Ranking 4 shapes of H₆⁵⁺

Shape I: Sites 1–6 are fixed in the xy plane at (0,0), (0,1), (1,0), (1,1), (2,0) and (2,1), in units of 1.4.
Shape II: Sites 1–6 are fixed in the xy plane at (0,0), (0,1), (1,1), (2,1), (3,1) and (4,1), in units of 1.4.
Shape III: Sites 1–6 are fixed in the xy plane at (0,0), (0,1), (1,1), (1,2), (2,2) and (3,2), in units of 1.4.
Shape IV: Sites 1–6 are fixed in the xy plane at (0,0), (1,0), (1,1), (2,0), (2,1) and (3,1), in units of 1.4.
Each site holds a proton. An electron in ℝ³ has H = −½Δ − Σ Zᵢ/rᵢ in atomic units, Zᵢ being the 6 charges and rᵢ its distances to them. How do I, II, III and IV rank by the ground energy E, and by E + U with the nuclear repulsion U?

Bounds are rounded outwards (lower ones down, upper ones up). Differences and the percentage come from the printed bounds.

First, each one's point group, its repulsion, and the upper bound from an atomic orbital exp(−Zᵢrᵢ) on the best site:
I (D₂h): U = 7/1.4 + 4/√3.92 + 2/2.8 + 2/√9.8 is in [8.3734, 8.3735]. Site 3 feels the potential 3/1.4 + 2/1.98 ≈ 3.15, and gives E ≤ −3.28.
II (Cs): U = 5/1.4 + 1/√3.92 + 3/2.8 + 1/√9.8 + 2/4.2 + 1/√19.6 + 1/5.6 + 1/√33.32 is in [6.5212, 6.5213]. Site 3 feels the potential 2/1.4 + 1/1.98 + 1/2.8 + 1/4.2 ≈ 2.53, and gives E ≤ −2.78.
III (Cs): U = 5/1.4 + 3/√3.92 + 1/2.8 + 3/√9.8 + 1/√15.68 + 1/√19.6 + 1/√25.48 is in [7.0786, 7.0787]. Site 3 feels the potential 2/1.4 + 2/1.98 + 1/3.13 ≈ 2.76, and gives E ≤ −2.98.
IV (C₂h): U = 6/1.4 + 4/√3.92 + 2/2.8 + 2/√9.8 + 1/√19.6 is in [7.8850, 7.8851]. Site 2 feels the potential 3/1.4 + 1/1.98 + 1/3.13 ≈ 2.97, and gives E ≤ −3.12.

By Lieb's monotonicity theorem, E can't fall if none of the 15 distances shrinks.
E(I) ≤ E(III): sending I's sites 1–6 to III's 1, 2, 4, 3, 5, 6 stretches R₁₃ from 1.4 to 3.13, R₁₅ from 2.8 to 3.96, R₁₆ from 3.13 to 5.05, R₂₆ from 2.8 to 4.43, R₃₆ from 1.98 to 2.8 and R₄₆ from 1.4 to 3.13.
E(III) ≤ E(II): going from one to the other stretches R₁₅ from 3.96 to 4.43, R₁₆ from 5.05 to 5.77, R₂₄ from 1.98 to 2.8, R₂₅ from 3.13 to 4.2, R₂₆ from 4.43 to 5.6, R₃₅ from 1.98 to 2.8 and 1 more.

Write E = −k²/2. Relative to −½Δ + k²/2, each k/rᵢ has the eigenvalue 1/n on the nth shell of Sturmians (hydrogen orbitals with exponent k) about its site. Raising these to 1/(N+1) past shell N can only strengthen the attraction, and dropping them only weaken it, so finite matrices enclose E (Birman–Schwinger). The table has these enclosures, and how many of the 6 pairs they order.
N | I | II | III | IV | by E | by E+U | time
2 | [−4.29, −2.65] | [−4.02, −1.97] | [−4.11, −2.21] | [−4.24, −2.53] | 0 | 0 | 0.1 s
4 | [−3.86, −3.69] | [−3.22, −2.67] | [−3.44, −3.04] | [−3.74, −3.47] | 4 | 5 | 0.1 s
6 | [−3.829, −3.801] | [−3.10, −2.95] | [−3.366, −3.288] | [−3.696, −3.652] | 6 | 6 | 0.3 s
8 | [−3.824, −3.811] | [−3.071, −3.025] | [−3.355, −3.330] | [−3.689, −3.672] | 6 | 6 | 0.8 s
10 | [−3.8215, −3.8147] | [−3.064, −3.045] | [−3.351, −3.339] | [−3.6858, −3.6777] | 6 | 6 | 3.0 s

With the best bounds above, the differences in E are IV − I in [0.128, 0.144], III − IV in [0.326, 0.347] and II − III in [0.275, 0.306]. So I < IV < III < II. The widest enclosure is 2.5% of the least difference between I and II, 0.7507. The differences in E + U are III − II in [0.251, 0.283], IV − III in [0.459, 0.480] and I − IV in [0.344, 0.360]. So II < III < IV < I.